35 particles with the inverse-cube repulsion 1/r³ in a periodic 2D cell

35 identical classical particles lie in a periodic cell of area 35, which is a square. They and their images interact by v(r) = 1/r³. Enclose e₀, the least value of the energy per particle e.

Bounds, including those on the frustration, are rounded outwards (lower ones down, upper ones up). Gaps come from the printed bounds.

The edges are 5.916, 5.916, and the wave exp(2πik·x) with indices (n₁ n₂) has k² = q/35, where q = n₁² + n₂². Take Ewald's split v = s + w with s = ∫ exp(−τr²) τ^(1/2) dτ/Γ(3/2) over τ > π, and let a hat denote the Fourier transform. Then e = b + ½ Σ s(r) + ½ Σ m ŵ(k). The first sum is over a particle's partners and images, averaged over particles, and the second over k ≠ 0, with m = |Σ exp(2πik·x)|²/1225. The constant is b = [ŵ(0) − w(0)]/2 = 4.18879. Both sums are nonnegative, so e₀ ≥ 4.188.

A Bravais lattice fits if its reciprocal basis has integer indices with determinant ±35. The best found are:
basis | q | first three r (partners) | ½ Σ s | ½ Σ m ŵ | e, at most
(1 6) (6 1) | 37, 37 | 1.028 (4), 1.195 (2), 1.673 (2) | 0.17243 | 0.11144 | 4.47266
(3 −5) (4 5) | 34, 41 | 0.986 (2), 1.082 (2), 1.183 (2) | 0.1792 | 0.1148 | 4.4828
(2 −5) (7 0) | 29, 49 | 0.91 (2), 1.183 (2), 1.195 (2) | 0.245 | 0.148 | 4.582
(1 5) (7 0) | 26, 49 | 0.862 (2), 1.183 (2), 1.32 (2) | 0.334 | 0.190 | 4.713
The best of 304 numerical descents is lower by 0.00037. A particle's nearest partners average 0.057 at 0.92, 0.23 at 0.94–0.95, 0.57 at 0.99–1.01, 3.83 at 1.03–1.11, 0.74 at 1.13–1.16 and 0.23 at 1.19–1.20, and its verified energy gives e₀ ≤ 4.47229.

Following Delsarte and Yudin, move a function g(x) = Σ g_k cos(2πk·x)/35 from the first sum to the second. Both stay nonnegative if g lies below s summed over images and g_k ≥ −ŵ(k), and the bound rises by [g₀ − g(0)]/2. Linear programs find g, and Taylor bounds on boxes prove the inequality. Gaps are relative to the 0.284 between b and the upper bound. Unused waves have g_k = 0, so their ½ Σ m ŵ is dropped, which is listed for the best trial on the same scale. The relaxed (dual) optimum can give an unused wave an impossible m ≤ −0.002, and the first with k² < 5.5 is named.
q up to | waves | lower bound | gap | dropped | violated | seconds
10 | 36 | 4.215 | 91% | 39% | m(3 2) = −0.53 | 0.1
20 | 68 | 4.311 | 57% | 38% | m(4 3) = −0.24 | 0.2
37 | 120 | 4.341 | 46% | 22% | m(5 5) = −0.046 | 0.2
74 | 240 | 4.4466 | 9.0% | under 0.1% | m(8 4) = −0.055 | 0.2
117 | 372 | 4.4497 | 8.0% | under 0.1% | m(11 1) = −0.028 | 0.5
173 | 552 | 4.45000 | 7.8% | under 0.1% | m(13 3) = −0.030 | 0.6
So 4.45000 ≤ e₀ ≤ 4.47229.

Some waves of the best certificate, with m averaged over those related by symmetry (uncertified; 0 means zero within the solvers' tolerance):
indices | number | q | k | ŵ | ŵ + g_k | m, relaxed | m, trial
(1 0) | 4 | 1 | 0.169 | 7.00 | 7.82 | 0 | 1×10⁻⁵
(1 1) | 4 | 2 | 0.239 | 5.32 | 6.03 | 0 | 5×10⁻⁶
(2 0) | 4 | 4 | 0.338 | 3.48 | 4.02 | 0 | 2×10⁻⁵
(4 2) | 8 | 20 | 0.756 | 0.353 | 0.313 | 0 | 7×10⁻⁵
(4 3) | 8 | 25 | 0.845 | 0.194 | 0.127 | 0 | 0.0020
(5 0) | 4 | 25 | 0.845 | 0.194 | 0.126 | 0 | 0.0002
(5 1) | 8 | 26 | 0.862 | 0.172 | 0.103 | 0 | 0.0002
(5 2) | 8 | 29 | 0.910 | 0.122 | 0.0548 | 0 | 0.0031
(4 4) | 4 | 32 | 0.956 | 0.0865 | 0.023 | 0 | 0.016
(5 3) | 8 | 34 | 0.986 | 0.0691 | 0.012 | 0 | 0.022
(6 0) | 4 | 36 | 1.014 | 0.0554 | 0 | 0.0021 | 0.0065
(6 1) | 8 | 37 | 1.028 | 0.0496 | 0 | 0.14 | 0.17
(6 2) | 8 | 40 | 1.069 | 0.0357 | 0 | 0.26 | 0.21
(5 4) | 8 | 41 | 1.082 | 0.0320 | 0 | 0.24 | 0.22
(6 3) | 8 | 45 | 1.134 | 0.0208 | 0 | 0.071 | 0.016
(7 0) | 4 | 49 | 1.183 | 0.0136 | 0 | 0.098 | 0.038
(5 5) | 4 | 50 | 1.195 | 0.0122 | 0.0026 | 0 | 0.0063
(7 1) | 8 | 50 | 1.195 | 0.0122 | 0.0010 | 0 | 0.020
(6 4) | 8 | 52 | 1.219 | 0.00989 | 0.0056 | 0 | 0.0088
(7 2) | 8 | 53 | 1.231 | 0.00890 | 0.0036 | 0 | 0.026
Over all waves, and from unrounded values, the trial's ½ Σ (ŵ + g_k) m is 46% of the gap, with 5% from (5 3), and its pairs' s − g is the rest.

The infinite triangular crystal has e = 4.44637. This cell provably frustrates it, by between 0.0036 and 0.026 per particle.